Ground-state energy in 9 dimensions of matter with the Gaussian core exp(−5r²)

Identical classical particles lie in 9 dimensions at mean density 1, with the pair energy v(r) = exp(−5r²). Bound e₀, the infimum of the energy per particle e over all periodic configurations, with any cell and any number of particles in it.

Bounds are rounded outwards (lower ones down, upper ones up). Gaps come from the printed bounds, and shares of the slack are rounded so that they add up.

Write v = s + w with s ≥ 0 and ŵ ≥ 0. This Gaussian has v̂(0) = (π/5)^(9/2) = 0.1235, less than v(0) = 1, so take s = v and w = 0. Poisson summation gives
e = b + ½ Σ n s(r) + ½ Σ m ŵ(k),
where n is the mean number of partners at distance r, m ≥ 0 is the Bragg intensity at |k| > 0 (1 for each reciprocal vector of a lattice), and transforms use exp(−2πik·x). Both sums are nonnegative, as in Onsager's argument, so e₀ ≥ b = [ŵ(0) − w(0)]/2 = 0.

The lowest six of 8 crystals, with the nonzero sum taken over all shells and its tail bounded:
crystal | first two r (n) | ½ Σ n s | first two k (m) | e, at most
D₉⁺ | 1.414 (144), 1.5 (256) | 0.004937 | 1.414 (144), 1.5 (256) | 0.004937
A₉⁺² | 1.344 (90), 1.503 (252) | 0.0069634 | 1.331 (90), 1.488 (90) | 0.006964
A₉⁺⁵ | 1.331 (90), 1.488 (90) | 0.007463 | 1.344 (90), 1.503 (252) | 0.007463
D₉ | 1.309 (144), 1.852 (2034) | 0.0136625 | 1.08 (18), 1.527 (144) | 0.013663
A₉ | 1.244 (90), 1.76 (1260) | 0.0196455 | 1.078 (20), 1.438 (90) | 0.019646
D₉* | 1.08 (18), 1.527 (144) | 0.0275111 | 1.309 (144), 1.852 (2034) | 0.027512

The sums can't both be small. For any radial Schwartz function g, Σ n g(r) − Σ m ĝ(k) = ĝ(0) − g(0), so g ≤ s and ĝ ≥ −ŵ give Cohn and Kumar's bound e₀ ≥ b + [ĝ(0) − g(0)]/2. One shell, the same in r and k, satisfies this identity for every cubic in x = πr² times e⁻ˣ if 8x² − 78x + 143 = 0 and n = m = eˣ/((4/9)x − 1). The larger root is x = 7.302, so r = 1.5246 and n = 660.6. A cubic can thus gain at most (660.6/2)(8.970×10⁻⁶ + 0), which rounds up to 0.00297. With x = πr² and y = πk², the transform takes x, x², x³ times e⁻ˣ to 4.5 − y, 24.75 − 11y + y², 160.875 − 107.25y + 19.5y² − y³ times e⁻ʸ. So
g = (0.00946 + 0.000948x + 0.00103x² − 0.00015x³) e⁻ˣ has
ĝ = (0.01508725 + 0.0038095y − 0.001895y² + 0.00015y³) e⁻ʸ.
Interval arithmetic proves both inequalities for this pair, which gains 0.002813625: e₀ ≥ 0.0028.

Optimized polynomials, verified in the same way. Gaps are relative to the upper bound. The shells (uncertified) are the first with a weight over 0.001 in the relaxed optimum, the cheapest n, m ≥ 0 that obey Poisson's formula to that degree. No configuration need have them.
degree | r (n) | k (m) | lower bound | gap | seconds
3 | 1.525 (661) | 1.525 (661) | 0.00296 | 40% | 0.05
7 | 1.474 (437), 2.114 (7732) | 1.474 (437), 2.114 (7732) | 0.004203 | 15% | 0.08
11 | 1.464 (402), 2.053 (5143) | 1.464 (402), 2.053 (5143) | 0.004476 | 9.3% | 0.1
19 | 1.461 (391), 2.032 (4417) | 1.461 (391), 2.032 (4417) | 0.004559 | 7.7% | 0.1
31 | 1.46 (390), 2.03 (4348) | 1.46 (390), 2.03 (4348) | 0.004567 | 7.5% | 0.2
So 0.004567 ≤ e₀ ≤ 0.004937.

On the D₉⁺ crystal, the slack n (s − g)/2 or m (ŵ + ĝ)/2 of the last g is shared as 41.9% at r = 1.414, 23.6% at r = 1.5, 1.7% at r = 2, 17.0% at k = 1.414, 11.2% at k = 1.5, 1.4% at k = 2 and 3.2% farther out.

With the g of degree 31, Σ n (s − g) is at most twice the gap of 0.000370 in any configuration at least as good as the best crystal here. For r ≤ 1.15, s − g ≥ 0.00084, so a particle averages at most 0.89 partners there, where an ideal gas has 12. For r ≤ 1.3, s − g ≥ 6.8×10⁻⁵, so a particle averages at most 11 partners there, where an ideal gas has 35.